Sums of squares for the gap of a 6-state chain with a matrix-product ground state

On an infinite chain with the states |0⟩, |1⟩, |2⟩, |3⟩, |4⟩, |5⟩, Ω has amplitudes ⋯A(s₁)A(s₂)⋯, where
A(0) = [[0,0,0], [1,0,0], [0,−2,0]]
A(1) = [[0,0,1], [0,0,0], [0,0,0]]
A(2) = [[0,0,0], [0,0,1], [0,0,0]]
A(3) = [[0,0,0], [0,0,0], [2,0,0]]
A(4) = [[0,1,0], [0,0,2], [0,0,0]]
A(5) = [[1,0,0], [0,1,0], [0,0,2]]
In H = Σhᵢ, each h projects 2 adjacent sites on the kernel of their density matrix in Ω. Bound the bulk gap Δ.

All bounds are rounded outwards (lower ones down, upper ones up). The percentage width comes from the printed bounds.

The entries of A(s₁)A(s₂) give the 2-site states that occur in Ω:
(1,1): 2|13⟩ + |40⟩ + |55⟩
(1,2): −2|10⟩ + |45⟩ + |54⟩
(1,3): 2|15⟩ + |42⟩ + 2|44⟩ + |51⟩
(2,1): |05⟩ + 2|23⟩ + 4|43⟩ + |50⟩
(2,2): |04⟩ − 2|20⟩ − 4|40⟩ + |55⟩
(2,3): |01⟩ + 2|25⟩ + 4|45⟩ + |52⟩ + 2|54⟩
(3,1): −2|00⟩ + 2|35⟩ + 4|53⟩
(3,2): −2|05⟩ + 2|34⟩ − 4|50⟩
(3,3): −2|02⟩ − 4|04⟩ + 2|31⟩ + 4|55⟩
They span 9 of 36 dimensions. Products of length 2 span all 3×3 matrices and 3 sites have exactly 9 zero-energy states. So on any longer stretch those differ only by their end indices, and Ω is the infinite chain's only one. The range of h, split into the parts P that it does not mix, is the orthogonal complement, spanned by these vectors:
P₁: |03⟩; |11⟩; |12⟩; |14⟩; |21⟩; |22⟩; |24⟩; |30⟩; |32⟩; |33⟩; |41⟩
P₂: |00⟩ + |35⟩; |00⟩ − |35⟩ + |53⟩
P₃: |01⟩ − |52⟩; |01⟩ − |25⟩ + |52⟩; |25⟩ − |45⟩ + |54⟩; |01⟩ − |10⟩ + |25⟩ + |52⟩ − 2|54⟩
P₄: |02⟩ + |31⟩; |04⟩ − |13⟩ − |20⟩ + |40⟩ + |55⟩; |04⟩ + 3|20⟩ − |40⟩ + |55⟩; 2|02⟩ − 2|04⟩ − |20⟩ − 2|31⟩
P₅: |05⟩ − |34⟩ − |50⟩; 2|23⟩ − |43⟩; 2|05⟩ − |23⟩ + 2|34⟩
P₆: |15⟩ − |44⟩; |42⟩ − |51⟩; |15⟩ − |42⟩ − |51⟩

The transfer map E(X) = ΣA(s)XA(s)ᵀ is [[1,1,1], [1,1,5], [4,4,4]] on X₁₁,X₂₂,X₃₃, [[1,2], [−2,2]] on X₁₂,X₂₃ (likewise transposed) and 2 on X₁₃ (likewise transposed). From (x + 2)x(x − 2)²(x − 8)(x² − 3x + 6)² = 0 its top eigenvalue is λ = 8, with left eigenvector L = diag(2, 2, 3) and right R = diag(1, 3, 4). The next in modulus is 2.45e^(±0.29πi), so the correlation length is 0.845.

One site has density matrix [[19,0,0,0,0,0], [0,4,0,0,0,0], [0,0,4,0,8,0], [0,0,0,6,0,0], [0,0,8,0,19,0], [0,0,0,0,0,28]]/80. A single mode Σₓe^(ikx)(Oₓ − ⟨O⟩)Ω is orthogonal to Ω, so Δ is at most its energy f/S, where f and S are the Fourier sums over all x of ⟨O₀†HOₓ⟩ and of the connected Cₓ = ⟨O₀†Oₓ⟩. Cₓ and S come from unrounded values. The 9 best distinct bounds from the |s⟩⟨t|, with k the best multiple of π/2 or π/3 for each O:
O | ⟨O⟩ | C₀, C₁, C₂ | f | k | S | Δ ≤
|0⟩⟨0| | 19/80 | 0.181, −301/6400, 0.0176 | 0.1715 − 0.03021 cos k | π | 0.3221 | 0.627
|0⟩⟨3| | 0 | 3/40, 0, −3/640 | 0.0730 − (1/80) cos k | π/3 | 0.0836 | 0.799
|0⟩⟨5| | 0 | 7/20, 37/640, 73/5120 | 0.3817 + 0.009778 cos k | 0 | 451/920 | 0.799
|4⟩⟨2| | 1/10 | 1/25, −1/100, 1/400 | 0.0427 − (19/2400) cos k | π | 1/15 | 0.760
|4⟩⟨5| | 0 | 7/20, 7/128, 87/5120 | 0.3771 − 0.03140 cos k | 0 | 453/920 | 0.703
|5⟩⟨1| | 0 | 1/20, 1/80, 1/320 | 0.05878 + 0.01125 cos k | 0 | 1/12 | 0.841
|5⟩⟨2| | 0 | 1/20, 1/80, 1/320 | 0.05559 + 0.01125 cos k | 0 | 37/460 | 0.831
|5⟩⟨3| | 0 | 3/40, 3/160, 3/640 | 0.0877 + 0.0169 cos k | 0 | 1/8 | 0.837
|5⟩⟨4| | 0 | 19/80, 7/128, 87/5120 | 0.2786 + 0.04214 cos k | 0 | 699/1840 | 0.845
Optimizing a plane wave of one tensor B that replaces the A's on 1, 2 sites (45, 270 parameters, 0.3 s) gives Δ ≤ 0.352, 0.327 at k = 13π/48.

Lower bounds. Let εₘ be the least nonzero level of m consecutive terms with open ends. Terms more than 1 apart commute, so their products are ≥ 0, and ‖h‖ ≤ 1. Squaring the block and adding its translates, as Knabe did, then gives Δ ≥ (mεₘ − 1)/(m − 1), which no length below makes positive. Gosset and Mozgunov's weights j(m + 1 − j) on the terms give (25/18)(ε₃ − 3/10) at m = 3. More flexibly, a semidefinite program makes Σᵢⱼhᵢhⱼ/(m − |i − j|) − γΣhᵢ/m + Y⊗1 − 1⊗Y ≥ 0 on the block, where Y acts on the excited states of m − 1 terms, within each class of strings that they connect. Over all translates Y cancels and only distant products are missing, so H² ≥ γH and Δ ≥ γ.
m | largest matrix | εₘ ≥ | Gosset–Mozgunov | unknowns in Y | γ | seconds
2 | 35 | 0.3157 | none | 46 | fails (≈ −0.070) | 0.1
3 | 182 | 0.3257 | 0.0356 | 2325 | 0.284 | 9

What mattered at m = 3. Each version of that inequality is limited by a worst block state (uncertified), whose products at distance 0, 1, … add up to about the best γ, in units of its energy. With Y = 0 it has 20, 51, 29% of its energy on successive terms, whereas Y forces equal shares.
version | % of its energy in the leading parts of h | products by distance | γ
Y = 0 | P₃: 29, P₁: 28, P₆: 23, P₄: 15, the rest: 5 | 1.0000, −0.9823, 0.0232 | 0.0409
no products beyond distance 1 | P₄: 27, P₃: 21, P₆: 15, P₅: 14, the rest: 23 | 1.0000, −0.9294 | 0.0705
full | P₃: 33, P₄: 20, P₆: 16, P₁: 15, the rest: 16 | 1.000, −0.787, 0.071 | 0.284
The best trial state puts 19, 1, 44, 11, 6, 19% of its energy in P₁, P₂, P₃, P₄, P₅, P₆.

So 0.284 ≤ Δ ≤ 0.327, a width of 13% of the upper bound. A ring of 5 sites has gap 0.366 (uncertified), but these bounds are for the infinite chain.